Casimir bounds for V₁₂ as a 12-site fragment of the kagome lattice

All 12 sites are V⁴⁺ (s = 1/2). H = Σ J Sᵢ·Sⱼ over 16 bonds (model values, cm⁻¹):
J = 120 on 1–4, 1–5, 2–3, 2–6, 3–4, 3–7, 4–5, 4–7, 6–8, 7–9, 7–10, 8–9, 9–10, 10–11, 10–12, 11–12
Bound E₀, the lowest of its 4096 energies, by splitting H into solvable pieces.

Bounds are rounded outwards (lower ones down, upper ones up). Gaps, the slack and its shares come from the printed numbers.

If H is a sum of pieces, E₀ is at least the sum of their lowest eigenvalues. S(A) sums the spins on the sites A, so S(A)² = Σ s(s+1) + 2Σ Sᵢ·Sⱼ. Two such spins of sizes a and b, coupled to c (written a ⊗ b → c), have S(A)·S(B) = [c(c+1) − a(a+1) − b(b+1)]/2. Images are under the 8 symmetries generated by (11 12), (1 5) and (1 11)(2 8)(3 9)(4 10)(5 12).

Minimizing each bond, E₀ ≥ −16×120×(1/2)×(1/2 + 1) = −1440. That would need S₄·S(1,3,5,7) = −4×0.75 = −3, below its minimum −1.5.

A star is a site with some of its neighbours. A linear program shares the couplings among stars:
  60 S₄·S(1,3,5,7) ≥ −60×(1/2)×(2 + 1) = −90; likewise S₁₀·S(7,9,11,12)
  60 S₇·S(3,4,9,10) ≥ −60×(1/2)×(2 + 1) = −90
  60 S₃·S(2,4,7) ≥ −60×(1/2)×(3/2 + 1) = −75; likewise S₉·S(7,8,10)
  60 S₁·S(4,5) ≥ −60×(1/2)×(1 + 1) = −60; likewise S₅·S(1,4), S₁₁·S(10,12) and S₁₂·S(10,11)
  60 S₂·S(3,6) ≥ −60×(1/2)×(1 + 1) = −60; likewise S₈·S(6,9)
  60 S₆·S(2,8) ≥ −60×(1/2)×(1 + 1) = −60
Pairs in several pieces get their full J: 2×60 = 120 on 1–4, 1–5, 2–3, 2–6, 3–4, 3–7, 4–7 (and pairs equivalent by symmetry). So E₀ ≥ −2×90 − 90 − 2×75 − 4×60 − 2×60 − 60 = −840. No weights do better: ⟨Sᵢ·Sⱼ⟩ = −0.5 on 1–4, 1–5, 2–3, 2–6, 3–7, 4–5, 6–8, 7–9, 8–9, 10–11, 10–12, 11–12; −0.25 on 3–4, 4–7, 7–10, 9–10 obeys all such inequalities at this energy. But it makes S(1,4,5)² = 2.25 + 2×(−3×0.5) = −0.75, below its minimum 0.75.

Adding triangles:
  60 S(1,4,5)² ≥ 60×(1/2)×(3/2) = 45; likewise S(10,11,12)²
  120 S₂·S(3,6) ≥ −120×(1/2)×(1 + 1) = −120; likewise S₈·S(6,9)
  60 S(3,4,7)² ≥ 60×(1/2)×(3/2) = 45; likewise S(7,9,10)²
Subtract the squares' s(s+1) terms, 720×0.75 = 540. So E₀ ≥ 2×45 − 2×120 + 2×45 − 540 = −600.

Any state's mean energy bounds E₀ from above. A collinear state with 2, 4, 8, 10 down frustrates 1–5, 3–7, 7–9, 11–12 and gives −12×30 + 4×30 = −240. In a coupled state Sᵢ acts as gᵢS(A) (projection theorem), with g = 1 at first. Joining A to B adds the energy K times the product S(A)·S(B), where K = Σ J gᵢgⱼ over the bonds between them:
  Align S(4,10) to 1: g = 1/2.
  Align S(6,9) to 1: g = 1/2.
  S₁ with S₅, 1/2 ⊗ 1/2 → 0: product (0 − 0.75 − 0.75)/2 = −0.75, K = 120, energy −90.
  S(6,9) with S₈, 1 ⊗ 1/2 → 1/2: product (0.75 − 2 − 0.75)/2 = −1, K = 2×120×(1/2) = 120, energy −120; g scales by (2 − 1)/0.75 = 4/3 and −1/3.
  S₁₁ with S₁₂, 1/2 ⊗ 1/2 → 0: product (0 − 0.75 − 0.75)/2 = −0.75, K = 120, energy −90.
  S₃ with S(6,8,9), 1/2 ⊗ 1/2 → 1: product (2 − 0.75 − 0.75)/2 = 0.25, K = 0, energy 0; g scales by 1/2 and 1/2.
  S(4,10) with S₇, 1 ⊗ 1/2 → 1/2: product (0.75 − 2 − 0.75)/2 = −1, K = 2×120×(1/2) = 120, energy −120; g scales by (2 − 1)/0.75 = 4/3 and −1/3.
  S₂ with S(4,7,10), 1/2 ⊗ 1/2 → 1: product (2 − 0.75 − 0.75)/2 = 0.25, K = 0, energy 0; g scales by 1/2 and 1/2.
  S(2,4,7,10) with S(3,6,8,9), 1 ⊗ 1 → 0: product (0 − 2 − 2)/2 = −2, K = 120×(1/2)×(1/2) + 2×120×(1/3)×(1/2) + 120×(−1/6)×(1/2) + 120×(−1/6)×(1/3) + 120×(1/3)×(1/3) = 200/3, energy −400/3.
So E₀ ≤ −2×90 − 2×120 − 400/3 = −1660/3, with S = 0.

method | certified E₀ | relative gap to −579.25
16 bonds | ≥ −1440.00 | 149%
+ 48 stars | ≥ −840.00 | 45%
+ 4 triangles | ≥ −600.00 | 3.6%
+ mixtures of S(A)², S(B)², S(A)·S(B) on pairs, ≤ 6 connected sites, stars or bicliques (0.1 s) | ≥ −600.00 | 3.6%
SDP, ⟨O†O⟩ ≥ 0 for O linear in the spins (26 moments, <0.1 s) | ≥ −900.01 | 55%
SDP, O quadratic (426 moments, 0.3 s) | ≥ −580.50 | 0.22%
collinear | ≤ −240.00 | 59%
coupled | ≤ −553.33 | 4.5%
diagonalization (blocks ≤ 297, <0.1 s) | −579.26 to −579.25 | 0

Uncertified ⟨Sᵢ·Sⱼ⟩, averaged over images, in the ground state (coupled state in brackets): 0.000 (0.000) on 1–4, −0.750 (−0.750) on 1–5, −0.509 (−0.500) on 2–3, −0.427 (−0.417) on 2–6, −0.356 (−0.278) on 3–4, 0.101 (0.139) on 3–7, −0.472 (−0.500) on 4–7. The last split's slack, −579.25 + 600 = 20.75, divides among its pieces by how far their means in that state (from unrounded correlations) exceed their minima:
piece | mean | minimum | share with images
120 S₂·S(3,6) | −112.4 | −120 | 73%
60 S(3,4,7)² | 47.78 | 45 | 27%
60 S(1,4,5)² | 45 | 45 | 0%

Diagonalization finds S = 0 for the ground state. It puts other total spins, led by 1, above −543.65, so at least 35.6 cm⁻¹ higher.